The C4–C5 π bond order in the pentadienyl cation from energy bounds alone

The pentadienyl cation, C₅H₇⁺, is the planar all-trans zigzag CH₂–CH–CH–CH–CH₂, numbered 1 to 5 in that order. Its chain bonds lie in the yz plane at ±30° to +y, with the even atoms towards +z, and all its angles are 120°. Its bonds, and their symmetric copies, are C1–C2 = 1.37, C2–C3 = 1.42 and C–H = 1.09 Å. Ĥ is the Coulomb Hamiltonian of 4 π electrons (32 more are frozen) in 5 orbitals: π₁² π₂² of Hartree–Fock (RHF) in cc-pVDZ, and the 3 virtual π combinations closest to the STO-3G space. Its rounded integrals define a finite-basis problem, not the continuum one. Energies are in mEh, with totals counted from E(RHF) = −193.129 Eh. The Fock levels are π₁ −658 (28% on C3), π₂ −553 (28% each on C2 and C4), π₃ −128 (42% on C3), π₄ 69 (28% each on C1 and C5) and π₅ 182 (30% on C3). Percentages are uncertified weights of orbitals on atoms and, below, of vectors in excitations i → a of the RHF determinant (only the largest are listed).

ψ is the lowest of 28 ¹A₁ states (in C₂v), and A is the C4–C5 π bond order, ½(u†v + v†u) summed over spin, for their atomic p_x orbitals u and v, averaged over its C₂v images. Operators are projected on these states. Atomic orbitals are the valence STO-3G functions, projected on the active orbitals and Löwdin-orthogonalized. Enclose ⟨A⟩ in ψ from the concavity of the lowest energy of Ĥ + λA, using a sharp floor under the second level and these trial states, found anew at each λ in fixed orbitals: Ritz vectors in the Hartree–Fock determinant's Krylov spaces. Bounds are rounded outwards. Widths are taken from the printed bounds; other table entries, intermediate steps and diagnostics use unrounded values.

As exceptions, the worked example's bounds on ⟨A⟩, its δ, each λ* and ratios quoted in the text come from the printed numbers. The Ritz bound U is rounded up, and Temple's L down.

Shell by shell, RHF gives 2×0.1612 (π₁) + 2×0.2481 (π₂) ≈ 0.819. A's spectrum lies between A₋ = −1 and A₊ = 1. With ψ as a trial state, the lowest ¹A₁ level of Ĥ + λ(A − 0.82) obeys E₀(λ) ≤ E₀(0) + λ(⟨A⟩ − 0.82). So ⟨A⟩ is enclosed by a Ritz bound U ≥ E₀(0) and Temple's L = E − σ²/(β − E) ≤ E₀(±λ), where E and σ are a trial state's mean energy and spread. β is the second level (at λ = 0, 49% π₁ → π₃) rounded down, and is proved by an untimed Cholesky factorization after lifting the lowest state. λ is in mEh.

Krylov 4 (4 functions) has U = −44.912. At λ = 50, L = −47.1593 − 15.252²/(197 + 47.1593) ≈ −48.113, so ⟨A⟩ ≥ 0.82 + (−48.113 + 44.912)/50 ≈ 0.755. At λ = −100, L = −42.1008 − 12.394²/(259 + 42.1008) ≈ −42.611, so ⟨A⟩ ≤ 0.82 + (−44.912 + 42.611)/100 ≈ 0.797.
λ | E | σ | β | L | ⟨A⟩
−500 | −48.332 | 22.6 | 328 | −49.694 | ≤ 0.830
−200 | −41.261 | 13.0 | 287 | −41.777 | ≤ 0.805
−100 | −42.101 | 12.4 | 259 | −42.611 | ≤ 0.797
−50 | −43.242 | 12.8 | 241 | −43.821 | ≤ 0.799
−20 | −44.178 | 13.3 | 229 | −44.830 | ≤ 0.816
0 | −44.912 | 13.8 | 220 | −45.630 | –
10 | −45.314 | 14.0 | 215 | −46.072 | ≥ 0.704
20 | −45.739 | 14.3 | 211 | −46.538 | ≥ 0.738
50 | −47.159 | 15.3 | 197 | −48.113 | ≥ 0.755
100 | −50.037 | 17.2 | 172 | −51.369 | ≥ 0.755
200 | −57.960 | 22.5 | 117 | −60.846 | ≥ 0.740

Summed over excited states, the uncertified curvature −E₀″(0) is χ = 2×0.126²/266 (49% π₁ → π₃) + 2×0.0430²/347 (32% π₁ → π₃) + 2×0.0777²/782 (46% π₁ π₂ → π₃ π₄) + 2×0.165²/824 (31% π₂² → π₃ π₅) + … ≈ 0.000248. If the uncertainty δ = U − L(0) = 0.718 and χ stayed constant, ±λ would give a width of 2δ/λ + χλ, which is least, 0.038, at λ* = √(1.436/0.000248) ≈ 76. Of the actual 0.042, rounding aside, about 44% comes from curvature, 38% from the errors of L and the rest from the error of U. Upper bounds E cannot replace L: doing so at λ = ±5 would claim [0.78041, 0.78156], and miss the true 0.77946.

For each trial space, trying round λ in a range set by λ*, the excitation gap and A's spread, and with the width in units of 0.0391, the distance from RHF's 0.8186 to the uncertified true 0.7795:
trial | dimension | ms each | δ | λ* | best λ tried | lower | upper | width
RHF | 1 | <0.1 | 160 | 1100 | 200, −1000 | −0.8 | A₊ | 46
Krylov 2 | 2 | 0.1 | 13 | 320 | 200, −500 | 0.61 | 0.86 | 6.4
Krylov 4 | 4 | 0.2 | 0.72 | 76 | 50, −100 | 0.755 | 0.797 | 1.1
Krylov 6 | 6 | 0.3 | 0.026 | 14 | ±20 | 0.7754 | 0.7831 | 0.20
Krylov 8 | 8 | 0.4 | 0.0015 | 3.5 | ±5 | 0.7785 | 0.7804 | 0.049

From Krylov 4 to Krylov 8, δ shrinks 480-fold and the width 22-fold. The RHF value, 0.81857, is first excluded by Krylov 4, and Krylov 8 proves that correlation in this space lowers ⟨A⟩ by 0.0381 to 0.0401. Of the uncertified shift, −0.0391, changes of occupation (chiefly π₁ −0.048, π₂ −0.072, π₃ +0.055, π₄ +0.044 and π₅ +0.022) supply −0.0400. The other 0.0009 is off-diagonal, A_pq times the density matrix, with its largest terms from π₃–π₅ (2×0.132×(−0.0161) ≈ −0.0043), π₂–π₄ (2×0.0305×0.0548 ≈ 0.0033) and π₁–π₃ (2×0.137×0.00555 ≈ 0.0015).

Varying C2–C3, with new orbitals but λ kept near its best value above, Krylov 8 gives:
C2–C3 | RHF value | β − U | δ | λ | lower | upper
1.20 Å | 0.753 | 273 | 0.0066 | ±5 | 0.7152 | 0.7194
1.42 Å | 0.819 | 265 | 0.0015 | ±5 | 0.7785 | 0.7804
1.60 Å | 0.869 | 261 | 0.00057 | ±2 | 0.8234 | 0.8245
1.70 Å | 0.897 | 254 | 0.00077 | ±2 | 0.8468 | 0.8481

So ⟨A⟩ rises at each step from 1.20 Å to 1.70 Å.